Quantum bond vibrations in a C₂₈H₁₆²⁻ skeleton with seven six-membered rings

In a Su–Schrieffer–Heeger model without Coulomb terms, 30 π electrons in all, each of spin ½, move on 28 carbon atoms, bonded along 1–2–3–4–5–6–7–8–9–10–1, 2–28–27–26–4, 3–8, 5–17–18–19–20–21–16–17, 6–14–15–16, 7–13–12–11–9, 14–25–24–23–22–15. The one-electron matrix h has −t on each of the 34 bonds, and each t is the coordinate of its own untruncated oscillator, with the potential (t − 1)²/κ and the quantum ω. In units of an unstrained bond's hopping, κ = 0.5 and ω = 0.1. Enclose the ground energy E, counted from the free oscillators' zero-point energy.

Bounds are rounded outwards (lower ones down, upper ones up), and both terms of a bond's energy are rounded so as to lower it. The tables' gaps come from the printed numbers.

At t = 1, det(x + h) = (x¹⁴ − 4x¹³ − 9x¹² + 49x¹¹ + 18x¹⁰ − 226x⁹ + 46x⁸ + 497x⁷ − 214x⁶ − 553x⁵ + 283x⁴ + 298x³ − 153x² − 61x + 29)(x¹⁴ + 4x¹³ − 9x¹² − 49x¹¹ + 18x¹⁰ + 226x⁹ + 46x⁸ − 497x⁷ − 214x⁶ + 553x⁵ + 283x⁴ − 298x³ − 153x² + 61x + 29). The occupied Hückel levels are −2.652, −2.362, −2.055, −1.918, −1.837, −1.382, −1.330, −1.316, −1.231, −1.076, −0.860, −0.763, −0.725, −0.419, 0.419, which before rounding give −39.016. A Lewis structure that doubles 1–10, 2–28, 3–4, 5–6, 7–13, 8–9, 11–12, 14–25, 15–22, 16–21, 17–18, 19–20, 23–24, at t = 1.5, gives E ≤ −13·2.5 = −32.5.

At any geometry the electrons' energy is at least −tr|X| + 2μ, with X = h − μ, and tr|X| ≤ tr(A + XA⁻¹X)/2 for every matrix A > 0. That is quadratic in the t's, so H lies above a set of softened harmonic oscillators. For μ = 0 and a diagonal A, each atom adds −A/2. A bond gains −ct², with c the mean of 1/A on its two atoms, and its ground energy is −c/(1 − κc) + (ω/2)(√(1 − κc) − 1).
A = 2.1, as in McClelland's bound, gives E ≥ −28·1.05 − 34(0.625 + 0.0064) = −50.8676. Better, take A = 1.9 on the 16 atoms with two bonds and 2.3 on the twelve atoms with three bonds:
eleven bonds of type 2–2: c = 10/19, 1 − κc = 14/19, energy −0.7143 − 0.0071
ten bonds of type 2–3: c = 210/437, 1 − κc = 332/437, energy −0.6326 − 0.0065
13 bonds of type 3–3: c = 10/23, 1 − κc = 18/23, energy −0.5556 − 0.0058
So E ≥ −(16·1.9 + 12·2.3)/2 − 11·0.7214 − 10·0.6391 − 13·0.5614 = −50.6246.

From above, relaxing the bonds to t = 1 + κp, with p the bond order, moves the levels to −3.36, −3.02, −2.66, −2.51, −2.35, −1.83, −1.71, −1.70, −1.58, −1.38, −1.15, −0.99, −0.97, −0.52, 0.52, at an elastic cost of 5.703. From the unrounded levels, that determinant gives E ≤ −44.712, and mixing in states with one phonon and one electron–hole pair gives E ≤ −44.807 (50 ms). The unrounded levels' HOMO–LUMO gap goes from 0.305 to 0.448. The tables give upper minus lower bound relative to the upper bound's gain over Hückel, here 5.791. The choice A = |X|, with μ at the Fermi level, makes the inequality exact at one geometry. At the relaxed one its diagonal is 1.71, 2.06, 2.00, 2.03, 1.96, 1.96, 2.03, 2.00, 2.06, 1.71, 1.68, 1.79, 1.69, 2.03, 2.01, 2.01, 2.03, 1.72, 1.77, 1.76, 1.73, 1.73, 1.76, 1.77, 1.72, 1.69, 1.79, 1.68. The first two rows are worked above, and each later bound is a separate certificate with a full matrix A.
A | E ≥ | gap
a number | −50.8676 | 105%
by number of bonds | −50.6246 | 100%
|X| with every t ≈ 1.29 | −45.394 | 10%
|X| at the relaxed geometry | −45.256 | 7.8%
optimized (50 ms) | −45.187 | 6.6%

At the relaxed geometry the comparison potential touches the true one and is convex, so for classical nuclei that geometry is the global minimum (to 10⁻⁶ in energy). The optimized A leaves frequencies of 0.60 to 0.87 times ω. Against the determinant it loses 0.475, 7.9% of that in the potential's minimum and 92.1% in zero-point energy, while the phonon admixture gains 0.095. Uncertified:
bonds | Hückel p | relaxed t | mean t in the lower bound
1–2, 9–10 | 0.58 | 1.29 | 1.27
1–10 | 0.65 | 1.33 | 1.34
2–3, 8–9 | 0.53 | 1.27 | 1.26
2–28, 9–11 | 0.50 | 1.24 | 1.25
3–4, 3–8, 7–8 | 0.52 | 1.26 | 1.26
4–5, 6–7 | 0.54 | 1.27 | 1.26
4–26, 7–13 | 0.52 | 1.26 | 1.27
5–6 | 0.46 | 1.22 | 1.24
5–17, 6–14 | 0.48 | 1.24 | 1.23
11–12, 27–28 | 0.68 | 1.34 | 1.34
12–13, 20–21, 22–23, 26–27 | 0.66 | 1.33 | 1.33
14–15, 16–17 | 0.54 | 1.28 | 1.27
14–25, 17–18 | 0.57 | 1.29 | 1.29
15–16 | 0.41 | 1.19 | 1.20
15–22, 16–21 | 0.62 | 1.32 | 1.30
18–19, 24–25 | 0.68 | 1.35 | 1.34
19–20, 23–24 | 0.64 | 1.32 | 1.31

one change | range of relaxed t | E ≥, relaxed A | E ≥, optimized A | E ≤ | gap
ω = 0.03 | as above | −44.876 | −44.865 | −44.742 | 2.1%
ω = 0.3 | as above | −46.342 | −45.983 | −44.961 | 17%
ω = 0.5 | as above | −47.429 | −46.684 | −45.084 | 26%
ω = 1 | as above | −50.145 | −48.247 | −45.324 | 46%
κ = 0.1 | 1.04 to 1.07 | −40.271 | −40.265 | −40.178 | 7.5%
κ = 0.2 | 1.08 to 1.14 | −41.521 | −41.505 | −41.337 | 7.2%
κ = 0.3 | 1.12 to 1.21 | −42.767 | −42.737 | −42.495 | 7.0%
κ = 1.2 | 1.41 to 1.84 | unstable | −53.705 | −52.881 | 5.9%
κ = 1.5 | 1.49 to 2.06 | unstable | −57.369 | −56.338 | 6.0%